Zero-point isotope shift between ¹²⁸Te¹²⁷I and ¹³⁰Te¹²⁷I

The ²Π state of ¹²⁸Te¹²⁷I, not rotating and with electron spin ignored, is modelled in cm⁻¹ on the whole line by

H = −0.5186861 d²/dx² + V, V = 21170y² + 600y³ + 600y⁴ − 400y⁵, y = 1 − e⁻ˣ < 1.

Here x = 1.4(r − 2.687) for a bond length r in Å, and the reduced mass 63.70125 u gives the kinetic coefficient K = 0.5186861. V was fitted to CCSD(T)/def2-TZVPP energies from 2.46 to 2.99 Å (rms error 0.9 cm⁻¹ about its unrounded minimum) and made to keep a single well outside that range; the rounded numbers define H.

For ¹³⁰Te¹²⁷I (reduced mass 64.1939 u) V is the same and K = 0.5147055. With E(K) the lowest eigenvalue, bound Δ = E(0.5186861) − E(0.5147055), and the rms spread of r in ¹²⁸Te¹²⁷I. All claims are about this model, not about experiment.

Bounds, including derived ones and any figure marked "at least", are rounded outwards (lower ones down, upper ones up). Percentages of Δ come from the printed bounds, and ⟨V⟩ is the printed upper bound less the kinetic energy.

Sturm's theorem gives V ≥ 21050y², a Morse curve, so at each K used below

E(K) ≥ √(21050K) − K/4.

This is 104.361 for ¹²⁸Te¹²⁷I and 103.960 for ¹³⁰Te¹²⁷I. The state exp(−px − be⁻ˣ) has kinetic energy Kp/2. For ¹²⁸Te¹²⁷I, p = 201.52 and b = 202 give 52.262811 and ⟨V⟩ ≈ 52.410291, so E ≤ 104.673102, with energy variance 0.03205. For ¹³⁰Te¹²⁷I, p = 202.32 and b = 202.8 give 52.067608 and ⟨V⟩ ≈ 52.203507, so E ≤ 104.271115, with energy variance 0.03087. From V ≥ 21000y², the next levels are at least 311.9 and 310.7. Temple's inequality subtracts 0.03205/207.23 and 0.03087/206.43, leaving the lower bounds 104.672946 and 104.270965.

Subtracting gives 0.08 ≤ Δ ≤ 0.72 with the Morse bound. But H is linear in K, so E(K) is concave, and the slope Δ/0.0039806 lies between those of chords reaching a distance h further out on either side, to fictitious masses. Errors in E are then multiplied by 0.0039806/h, while curvature costs more as h grows. With h = 0.08, the Morse formula gives E(0.5986861) ≥ 112.11 and E(0.4347055) ≥ 95.549, so

(112.11 − 104.673102)/0.08 ≤ Δ/0.0039806 ≤ (104.271115 − 95.549)/0.08, or 0.370 ≤ Δ ≤ 0.434.

The table repeats this with three grades of bound on E, each also calculated at the fictitious masses. The last multiplies the trial state by a sextic in y (6 ms per mass), which gives [104.6730462, 104.6730463] and [104.2710630, 104.2710631] for the two real ones.

Δ from | Morse | Temple | Temple, 7 functions
subtraction | [0.08, 0.72] | [0.40183, 0.40214] | [0.4019831, 0.4019833]
h = 0.3 | [0.35, 0.50] | [0.35, 0.49] | [0.35, 0.49]
h = 0.08 | [0.370, 0.434] | [0.386, 0.420] | [0.386, 0.420]
h = 0.02 | [0.33, 0.47] | [0.3973, 0.4068] | [0.3974, 0.4068]
h = 0.005 | [0.15, 0.66] | [0.4001, 0.4039] | [0.4002, 0.4038]
h = 0.001 | [−0.9, 1.7] | [0.4002, 0.4036] | [0.4010, 0.4030]

With the Morse bound, chords at h = 0.08 narrow the width from 159% of Δ to 16%. With Temple's, subtraction (0.077% of Δ) beats the best chords (0.85%, at h = 0.001). With 7 functions, subtraction (5.0×10⁻⁵% of Δ) beats the best chords (0.50%, at h = 0.001). The table's best ends give 0.4019831 ≤ Δ ≤ 0.4019833 cm⁻¹. The harmonic rule √21170·(√0.5186861 − √0.5147055) = 0.402868 is too high by at least 0.00088; less the Morse term 0.0039806/4 it is 0.401873, too low by at least 0.00011.

The slope dE/dK is ⟨−d²/dx²⟩. Chords to K = 0.5186861 ± 0.0005, with 11 functions, put it between 100.766 and 100.816, so Heisenberg's inequality gives Var x ≥ 1/(4·100.816). In the other direction, the sum rule Σₙ(Eₙ − E₀)|x₀ₙ|² = 0.5186861 gives Var x ≤ 0.5186861/(E₁ − E₀). From V ≥ 21000y², E₂ ≥ 518, and Lehmann's method with 10 functions proves E₁ − E₀ ≥ 208.625. Dividing by the scale 1.4 Å⁻¹, the rms spread of r in ¹²⁸Te¹²⁷I lies in [3.5569, 3.5616] pm. A grid solution has 3.5595 pm, with 0.23% of the sum rule beyond n = 1 (both uncertified). The harmonic value 3.55347 pm is too low by at least 0.0034 pm.

Gaps and ratios use the printed bounds unless stated. Intermediate decimals and uncertified values are each rounded from full precision, but the Morse term is subtracted from the harmonic rule as printed.